Driven two-mode Jaynes–Cummings model: which of two sectors lies lower

A doublet (σz = ±1, σ₊ = σ₋† = |↑⟩⟨↓|) couples to untruncated oscillators a and b. In units of a's quantum,
H = a†a + b†b + 0.5σz + 0.2(abσ₊ + a†b†σ₋) + (σ₊ + σ₋).
E₁ is the lowest energy among the states that H connects to |0,0,↓⟩ (no quanta in a, none in b), and E₂ the same for |0,1,↓⟩. Enclose E₂ − E₁.

Bounds, which may include a small safety margin, are rounded outwards (lower ones down, upper ones up), and pivots are rounded down. Gaps come from the printed numbers.

First sector. abσ₊ annihilates |0,0,↓⟩, and σ₊ and a†b†σ₋ alternately generate |0,0,↓⟩, |0,0,↑⟩, |1,1,↓⟩, |1,1,↑⟩, |2,2,↓⟩, …. In this chain d(n) = ⟨n|H|n⟩ and β(n) = ⟨n−1|H|n⟩², counting sites from 0.
|j,j,↓⟩: d(2j) = j + j − 0.5 = 2j − 0.5, β(2j) = 0.04j².
|j,j,↑⟩: d(2j+1) = j + j + 0.5 = 2j + 0.5, β(2j+1) = 1.
Thus d = −0.5, 0.5, 1.5, 2.5, 3.5, 4.5, 5.5, 6.5, … and β = 0, 1, 0.04, 1, 0.16, 1, 0.36, 1, ….

Second sector. abσ₊ annihilates |0,1,↓⟩, and σ₊ and a†b†σ₋ alternately generate |0,1,↓⟩, |0,1,↑⟩, |1,2,↓⟩, |1,2,↑⟩, |2,3,↓⟩, ….
|j,j+1,↓⟩: d(2j) = j + (j+1) − 0.5 = 2j + 0.5, β(2j) = 0.04j(j+1).
|j,j+1,↑⟩: d(2j+1) = j + (j+1) + 0.5 = 2j + 1.5, β(2j+1) = 1.
Thus d = 0.5, 1.5, 2.5, 3.5, 4.5, 5.5, 6.5, 7.5, … and β = 0, 1, 0.08, 1, 0.24, 1, 0.48, 1, ….

In the first sector, ψ = (20, −12, 1) has Σψ² = 545 and Σdψ² = −200 + 72 + 1.5 = −126.5, and the links subtract 2(240√1 + 12√0.04) ≥ 484.8, so ⟨H⟩ ≤ (−126.5 − 484.8)/545 ≤ −1.121. For any weight q > 0, a link can lower the energy by at most qψ(n)² + (β/q)ψ(n−1)², by a completed square. So H ≥ diag R, with R(n) = d(n) − q(n) − β(n+1)/q(n+1) and q(0) = 0. In the second sector, q(2j) = j+1 and q(2j+1) = 3.2 give, for n ≥ 1,
R(2j) = 2j + 0.5 − (j+1) − 0.3125 = j − 0.8125,
R(2j+1) = 2j + 1.5 − 3.2 − 0.04(j+1) = 1.96j − 1.74.
Beyond site 3, R(n) ≥ R(4) = 1.1875 ≥ x = −0.129, so there the pivots of H − x, eliminated inwards by p(n) = d(n) − x − β(n+1)/p(n+1), are at least q(n). From q(4) = 3, rounding down:
p(3): 3.629 − 0.24/3 → 3.549
p(2): 2.629 − 1/3.549 → 2.347
p(1): 1.629 − 0.08/2.347 → 1.594
p(0): 0.629 − 1/1.594 → 0.001
All are positive, so E₂ ≥ −0.129 > −1.121 ≥ E₁.

Conversely, for E₂, ψ = (50, −31, 4, −1) has Σψ² = 3478 and Σdψ² = 1250 + 1441.5 + 40 + 3.5 = 2735, and the links subtract 2(1550√1 + 124√0.08 + 4√1) ≥ 3178.1, so ⟨H⟩ ≤ (2735 − 3178.1)/3478 ≤ −0.127. For E₁, q(2j) = 1.6j and q(2j+1) = 3.2 give
R(2j) = 2j − 0.5 − 1.6j − 0.3125 = 0.4j − 0.8125,
R(2j+1) = 2j + 0.5 − 3.2 − 0.025(j+1) = 1.975j − 2.725.
Beyond site 3, R(n) ≥ R(4) = −0.0125 ≥ x = −1.124, and from q(4) = 3.2:
p(3): 3.624 − 0.16/3.2 → 3.574
p(2): 2.624 − 1/3.574 → 2.344
p(1): 1.624 − 0.04/2.344 → 1.606
p(0): 0.624 − 1/1.606 → 0.001
Hence 0.992 ≤ E₂ − E₁ ≤ −0.127 + 1.124 = 0.997.

With more digits, and the two gaps' sum relative to the splitting of about 0.995:
last site kept | E₁ | E₂ | both gaps/splitting | decided | time
1 | [−1.1251, −1.1180] | [−0.130, −0.118] | 0.019 | yes | 5 ms
2 | [−1.12285, −1.12227] | [−0.1277, −0.1265] | 0.0018 | yes | 6 ms
3 | [−1.1227791, −1.1227711] | [−0.127566, −0.127539] | 3.5e-5 | yes | 5 ms
So 0.995205 ≤ E₂ − E₁ ≤ 0.995241 from the last row, against 1 without the coupling. The last row's upper states have ⟨a†a⟩ ≈ 0.00218, ⟨b†b⟩ ≈ 0.00218 and ⟨σz⟩ ≈ −0.442, against ⟨a†a⟩ ≈ 0.00438, ⟨b†b⟩ ≈ 1.00 and ⟨σz⟩ ≈ −0.437 (uncertified).

With the couplings scaled by λ:
λ | E₂ − E₁
0.25 | [0.999, 1.000]
0.5 | [0.999, 1.000]
0.75 | [0.997, 0.998]
1 | [0.995, 0.996]
1.25 | [0.991, 0.992]
1.5 | [0.987, 0.988]
2 | [0.977, 0.978]